Density-matrix bounds for BiH₂⁺ as the orbital space grows

The model geometry is C2v, with these bond lengths in Å: each Bi–H 1.79. Angle: H1–Bi–H2 89°. H(M) is the Coulomb Hamiltonian of 6 electrons in the 3 highest filled orbitals of restricted Hartree–Fock/def2-TZVP (core potential on Bi) and the first M − 3 of their MP2 natural virtual orbitals, with 9 inner orbitals (4 a₁, 1 a₂, 2 b₁, 2 b₂) kept full. This finite model is defined by its integrals in double precision, and its lower bounds say nothing about the continuum.

Orbitals (C2v labels; main atomic weights; outer means beyond the valence shells):
1 (a₁): mainly s; Bi 6s 77%, H 1s 20%
2 (b₂): σ(Bi–H); H 1s 53%, Bi 6p 44%
3 (a₁): σ(Bi–H); Bi 6p 58%, H 1s 28%
4 (b₂): σ*(Bi–H); Bi 6p 51%, H 1s 44%
5 (a₁): σ*(Bi–H); H 1s 50%, Bi 6p 36%
6 (b₁): Bi 6pπ
7 (a₁), 8 (b₁), 9 (a₂): outer Bi d
10 (b₂), 11 (a₁), 12 (b₂): outer
13 (a₁): outer Bi s
14 (b₂): outer
15 (a₁): outer Bi d

E(M) is its lowest singlet eigenvalue, in millihartree (mEh) from the Hartree–Fock determinant Φ, at −214.4085 hartree. How tight are the lower bounds at M = 4, 5, 7, 8, 10, 13 and 15, and does a bound for one space hold in the next?

Energy bounds are rounded outwards (lower ones down, upper ones up), and the tabulated MP2, CCSD and CCSD(T) energies towards E. The gaps and percentages that follow come from the printed numbers, and are rounded up where marked ≤.

⟨H⟩ is linear in the one- and two-electron density matrices (the moments), so its minimum under conditions that every state obeys is a lower bound, here certified in interval arithmetic. The minimizing moments are called the optimum. With annihilators a, occupations n = a†a and their total N, ⟨B†B⟩ ≥ 0 for any linear combination B of monomials aa (D), a†a† (Q) or a†a (G). For aaa (T1) or a†aa (T2), the three-electron terms cancel in ⟨B†B + BB†⟩ ≥ 0. The moments are spin-invariant, and obey the sum rules ⟨X(N − 6)⟩ = ⟨XS_z⟩ = 0 for X = 1 or a†a.

The MP2 occupations of orbitals 4 to 15 are 0.022, 0.017, 0.013, 0.0070, 0.0043, 0.0040, 0.0038, 0.0033, 0.0024, 0.0018, 0.0015, 0.0014. Full CI gives the trial states Ψ, which are numerically exact.
M | determinants | totally symmetric singlet functions | distinct moments | E ≤
4 | C(4,3)² = 16 | 6 | 50 | −11.2966
5 | C(5,3)² = 100 | 28 | 106 | −37.6558
7 | C(7,3)² = 1,225 | 152 | 245 | −55.6239
8 | C(8,3)² = 3,136 | 328 | 352 | −60.2165
10 | C(10,3)² = 14,400 | 1,294 | 737 | −72.374
13 | C(13,3)² = 81,796 | 6,746 | 2,102 | −86.73
15 | C(15,3)² = 207,025 | 16,683 | 3,795 | −94.06

Lower bounds, each with its gap over the correlation energy −E(M) and its seconds (– was not run):
M | DQ | DQG | DQG+T1 | DQG+T1+T2
4 | −11.2967 (≤ 0.00089%, 0.01) | −11.2967 (≤ 0.00089%, 0.03) | −11.2967 (≤ 0.00089%, 0.04) | −11.2967 (≤ 0.00089%, 0.06)
5 | −50.10 (33%, 0.02) | −38.475 (2.2%, 0.04) | −37.906 (0.66%, 0.06) | −37.6567 (0.0024%, 0.2)
7 | −148.5 (167%, 0.04) | −65.22 (17%, 0.07) | −58.42 (5.0%, 0.2) | −55.7404 (0.21%, 1.1)
8 | −187.4 (211%, 0.09) | −71.70 (19%, 0.1) | −65.68 (9.1%, 0.4) | −60.3916 (0.29%, 2.5)
10 | −263.7 (264%, 0.5) | −84.99 (17%, 0.5) | −80.92 (12%, 1.3) | −72.625 (0.35%, 14)
13 | −320 (269%, 4.7) | −100.77 (16%, 6.8) | −98.38 (13%, 13) | –
15 | −335 (256%, 22) | −106.08 (13%, 30) | – | –
At M = 4 there are only two holes, for which Q is exact.

At M = 5 (moments are uncertified), the DQG optimum violates T1, for example on orbitals 1 [mainly s], 2, 3 [σ(Bi–H)] and 4, 5 [σ*(Bi–H)]. Take B₁ = a₅↑a₂↓a₂↑, B₂ = a₄↑a₂↓a₁↑, B₃ = a₅↑a₃↓a₃↑ and B₄ = a₅↑a₃↑a₁↓, with {B₂†, B₃} = {B₂†, B₄} = 0 (braces are anticommutators).
rounded mean of | Ψ | DQG
{B₁†, B₁} = n₂↑n₂↓n₅↑ + (1−n₂↑)(1−n₂↓)(1−n₅↑) = 1 − n₂↑ − n₂↓ − n₅↑ + n₂↑n₂↓ + n₂↑n₅↑ + n₂↓n₅↑ | 0.01271 | 0.01486
{B₂†, B₂} = n₁↑n₂↓n₄↑ + (1−n₁↑)(1−n₂↓)(1−n₄↑) | 0.01022 | 0.00854
{B₃†, B₃} = n₃↑n₃↓n₅↑ + (1−n₃↑)(1−n₃↓)(1−n₅↑) | 0.01100 | 0.00828
{B₄†, B₄} = n₁↓n₃↑n₅↑ + (1−n₁↓)(1−n₃↑)(1−n₅↑) | 0.00878 | 0.00667
{B₁†, B₂} = [n₂↓ + (1−n₂↓)]a†₂↑a†₅↑a₄↑a₁↑ = a†₂↑a†₅↑a₄↑a₁↑ | 0.00339 | 0.00381
{B₁†, B₃} = [n₅↑ + (1−n₅↑)]a†₂↑a†₂↓a₃↓a₃↑ = a†₂↑a†₂↓a₃↓a₃↑ | 0.01024 | 0.01019
{B₁†, B₄} = [n₅↑ + (1−n₅↑)]a†₂↑a†₂↓a₃↑a₁↓ = a†₂↑a†₂↓a₃↑a₁↓ | 0.00117 | 0.00074
{B₃†, B₄} = −[n₃↑n₅↑ − (1−n₃↑)(1−n₅↑)]a†₃↓a₁↓ = (1 − n₃↑ − n₅↑)a†₃↓a₁↓ | −0.00195 | −0.00230
For B = 2B₁ − B₂ − 3B₃ − B₄, the last column gives ⟨B†B + BB†⟩ = 4×0.01486 + 0.00854 + 9×0.00828 + 0.00667 − 4×0.00381 − 12×0.01019 − 4×0.00074 − 6×0.00230 = −0.00511, against 0.01602 in Ψ. Alone, this 4×4 block gives E ≥ −38.447, closing 3.4% of the gap.

At M = 5, the DQG optimum violates T2, for example on orbitals 1 [mainly s], 2, 3 [σ(Bi–H)] and 4, 5 [σ*(Bi–H)]. Take B₁ = a†₂↓a₄↑a₃↑, B₂ = a†₁↓a₅↑a₃↑ and B₃ = a†₃↓a₄↑a₂↑, with {B₂†, B₃} = 0.
rounded mean of | Ψ | DQG
{B₁†, B₁} = (1−n₂↓)n₃↑n₄↑ + n₂↓(1−n₃↑)(1−n₄↑) = n₂↓ − n₂↓n₃↑ − n₂↓n₄↑ + n₃↑n₄↑ | 0.01212 | 0.01381
{B₂†, B₂} = (1−n₁↓)n₃↑n₅↑ + n₁↓(1−n₃↑)(1−n₅↑) | 0.01059 | 0.00921
{B₃†, B₃} = n₂↑(1−n₃↓)n₄↑ + (1−n₂↑)n₃↓(1−n₄↑) | 0.00997 | 0.00746
{B₁†, B₂} = −[n₃↑ + (1−n₃↑)]a†₁↓a†₄↑a₅↑a₂↓ = −a†₁↓a†₄↑a₅↑a₂↓ | −0.00366 | −0.00407
{B₁†, B₃} = −[n₄↑ + (1−n₄↑)]a†₃↑a†₃↓a₂↓a₂↑ = −a†₃↑a†₃↓a₂↓a₂↑ | −0.01024 | −0.01019
For B = 2B₁ + B₂ + 3B₃, the last column gives ⟨B†B + BB†⟩ = 4×0.01381 + 0.00921 + 9×0.00746 − 4×0.00407 − 12×0.01019 = −0.00697, against 0.01128 in Ψ. Alone, this 3×3 block gives E ≥ −38.388, closing 11% of the gap.

At M = 7, the DQG optimum violates T1, for example on orbitals 1 [mainly s], 5 [σ*(Bi–H)] and 6 [Bi 6pπ]. For B = a₆↑a₅↓a₁↑, {B†, B} = n₁↑n₅↓n₆↑ + (1−n₁↑)(1−n₅↓)(1−n₆↑) = 1 − n₁↑ − n₅↓ − n₆↑ + n₁↑n₅↓ + n₁↑n₆↑ + n₅↓n₆↑ has the mean 0.001 in Ψ, but −0.002 in that optimum. Alone, this inequality gives E ≥ −65.14, closing 0.8% of the gap.

At M = 7, the DQG optimum violates T2, for example on orbitals 1 [mainly s], 2 [σ(Bi–H)], 4, 5 [σ*(Bi–H)] and 6 [Bi 6pπ]. Take B₁ = a†₄↓a₆↑a₅↓ and B₂ = a†₂↑a₆↑a₁↑.
rounded mean of | Ψ | DQG
{B₁†, B₁} = (1−n₄↓)n₅↓n₆↑ + n₄↓(1−n₅↓)(1−n₆↑) = n₄↓ − n₄↓n₅↓ − n₄↓n₆↑ + n₅↓n₆↑ | 0.0224 | 0.0181
{B₂†, B₂} = n₁↑(1−n₂↑)n₆↑ + (1−n₁↑)n₂↑(1−n₆↑) | 0.0030 | −0.0005
{B₁†, B₂} = [n₆↑ + (1−n₆↑)]a†₂↑a†₅↓a₄↓a₁↑ = a†₂↑a†₅↓a₄↓a₁↑ | 0.0038 | 0.0053
The last column's −0.0005 for B₂ is already impossible, and the cross term makes it worse. For B = B₁ − 3B₂, ⟨B†B + BB†⟩ = 0.0181 − 9×0.0005 − 6×0.0053 = −0.0182, against 0.0266 in Ψ. Alone, this 2×2 block gives E ≥ −65.20, closing 0.2% of the gap.

The best bounds enclose the fall in E at each step. The last two columns name the first trial state that lies below the smaller space's lower bound.
step | at least | at most | undercuts DQG | undercuts DQ
4 → 5 | −11.2967 − (−37.6558) = 26.3591 | −11.2966 − (−37.6567) = 26.3601 | M = 5 | M = 5
5 → 7 | −37.6567 − (−55.6239) = 17.9672 | −37.6558 − (−55.7404) = 18.0846 | M = 7 | M = 7
7 → 8 | −55.7404 − (−60.2165) = 4.4761 | −55.6239 − (−60.3916) = 4.7677 | M = 10 | none here
8 → 10 | −60.3916 − (−72.374) = 11.9824 | −60.2165 − (−72.625) = 12.4085 | M = 10 | none here
10 → 13 | −72.625 − (−86.73) = 14.105 | −72.374 − (−98.38) = 26.006 | M = 13 | none here
13 → 15 | −98.38 − (−94.06) = −4.32, but 0 since the spaces are nested | −86.73 − (−106.08) = 19.35 | none here | none here
So a bound does not carry over: the best one for M = 4, 5, 7, 8 or 10 is provably false in the next space.

Floating-point approximations, and the side of E(M) on which the bounds put them:
M | MP2 | CCSD | CCSD(T)
4 | −8.1 above | −11.2967 undecided | −11.2967 undecided
5 | −23.9 above | −37.626 above | −37.6495 above
7 | −37.3 above | −55.15 above | −55.492 above
8 | −41.4 above | −59.63 above | −60.055 above
10 | −51.6 above | −71.68 above | −72.185 above
13 | −63.3 above | −85.76 above | −86.50 above
15 | −69.3 above | −92.93 above | −93.81 above
With all 50 virtual orbitals, MP2 gives −88.2.